Two-sided bounds on the π ionization energies of imidazo[1,2-a]pyridine

Imidazo[1,2-a]pyridine, C₇H₆N₂, has the SMILES c1ccn2ccnc2c1, whose order numbers its heavy atoms. It is held planar, with these (y, z) in Å: C1 (−0.91, −1.91), C2 (0.52, −1.95), C3 (1.24, −0.79), N4 (0.58, 0.42), C5 (1.05, 1.72), C6 (−0.08, 2.51), N7 (−1.23, 1.77), C8 (−0.83, 0.50), C9 (−1.57, −0.70). Hydrogens lie on the outer bisectors, with C–H = 1.09 Å. Ĥ is the Coulomb Hamiltonian of 8 of its 10 valence π electrons (54 electrons in all are frozen) in 8 orbitals: π₂² π₃² π₄² π₅² of Hartree–Fock (RHF) in 6-31G, and the 4 virtual π combinations closest to the STO-3G space. Its rounded integrals define a finite-basis problem, not the continuum one. Energies are in eV, with totals counted from E(RHF) = −377.285 Eh. The Fock levels are π₂ −12.82, π₃ −12.03 (26% on C9), π₄ −9.07 (26% on C6), π₅ −7.80 (27% on C5), π₆ 4.77 (25% each on C3 and C9), π₇ 5.99 (25% each on C2 and C8), π₈ 9.02 (38% on C6) and π₉ 11.37 (22% on C9). Percentages are uncertified weights of orbitals on atoms and, below, of vectors in excitations i → a of the RHF determinant (only the largest are listed).

ψ is the lowest of 1764 ¹A′ states (in Cs). Bound the vertical ionization energies I₁ ≤ I₂ ≤ …, counted within each symmetry, to ²A″ states of C₇H₆N₂⁺ in the same orbitals, with trial spaces of up to n + 1 holes and n particles (1h, 2h1p, …) and sharp floors under higher levels. Bounds are rounded outwards. Widths are taken from the printed bounds; other table entries, intermediate steps and diagnostics use unrounded values.

As exceptions, the intervals for I + ε and comparisons between bounds come from the printed numbers. In the tables, the Ritz value θ₁ is an upper bound, and so is rounded up.

A converged Temple bound fixes ψ's energy at −2.3619. Counted from there, Ritz values θ_j are upper bounds on I_j. Let W be the Gram matrix of their residuals, with W₁₁ = σ₁². Let β_m be level m + 1, rounded down after an untimed diagonalization and proved by a Cholesky factorization, so that I_(m+1) ≥ β_m. If θ_m < β_m, the eigenvalues of the m×m matrix θ_j δ_jk − W_jk/√((β_m − θ_j)(β_m − θ_k)) are lower bounds on I₁ to I_m (Lehmann; Temple for m = 1).

²A″ has 2352 states, beginning with 86% π₅ hole, 85% π₄ hole, 71% π₃ hole and 66% π₂ hole, and β₁ = 8.96, β₂ = 11.24 and β₃ = 11.70. The bare π₅ hole has θ = 7.804 + 2.362, and 23% of its variance is from 2h1p terms; its largest part is 4.5% π₄² π₅ → π₇². At 3h2p, θ₁ = 7.949, θ₂ = 9.142, W₁₁ = 5.982, W₂₂ = 6.267 and |W₁₂| = 0.08818. Temple gives I₁ ≥ 7.949 − 5.982/(8.96 − 7.949) ≈ 2.03. For m = 2 the diagonal is 7.949 − 5.982/3.291 = 6.13 and 9.142 − 6.267/2.098 = 6.15, and the coupling 0.08818/√(3.291×2.098) = 0.0336, so I₁ ≥ 6.10 and I₂ ≥ 6.17.
space | size | ms | θ₁ | σ₁ | I₁ ≥ (m = 1) | I₁ ≥ (m = 2) | I₁ ≥ (m = 3) | I₂ without β₁ | I₃ without β₂
1h | 4 | 17 | 10.17 | 6.83 | – | – | – | ≤ 11.43 | ≤ 14.40
2h1p | 68 | 18 | 9.35 | 5.94 | – | −56.67 | – | [−9.22, 10.69] | ≤ 13.07
3h2p | 412 | 31 | 7.95 | 2.45 | 2.03 | 6.10 | −41.72 | [6.36, 9.15] | [6.70, 11.54]
4h3p | 1176 | 230 | 7.84 | 1.58 | 5.60 | 7.09 | 2.75 | [7.65, 9.04] | [7.91, 11.33]
5h4p | 1940 | 1000 | 7.781 | 0.407 | 7.640 | 7.732 | 7.738 | [8.897, 8.964] | [10.64, 11.26]
6h5p | 2284 | 1800 | 7.7784 | 0.182 | 7.7503 | 7.7688 | 7.7699 | [8.944, 8.961] | [11.13, 11.25]
At 6h5p, m = 3 is 3.3 times as tight as Temple. At 3h2p, m = 3 is 8.4 times looser than Temple.

The best bounds, including those from β, compare with Koopmans' theorem (ε is the Fock level, as rounded) as follows, for the distinct tabulated levels enclosed to within 2 eV:
state | largest part | I | width/I | Koopmans' −ε | I + ε
1 ²A″ | 86% π₅ hole | [7.7699, 7.7784] | 0.11% | 7.80 | [−0.0301, −0.0216]
2 ²A″ | 85% π₄ hole | [8.96, 8.961] | 0.011% | 9.07 | [−0.110, −0.109]
3 ²A″ | 71% π₃ hole | [11.24, 11.25] | 0.089% | 12.03 | [−0.79, −0.78]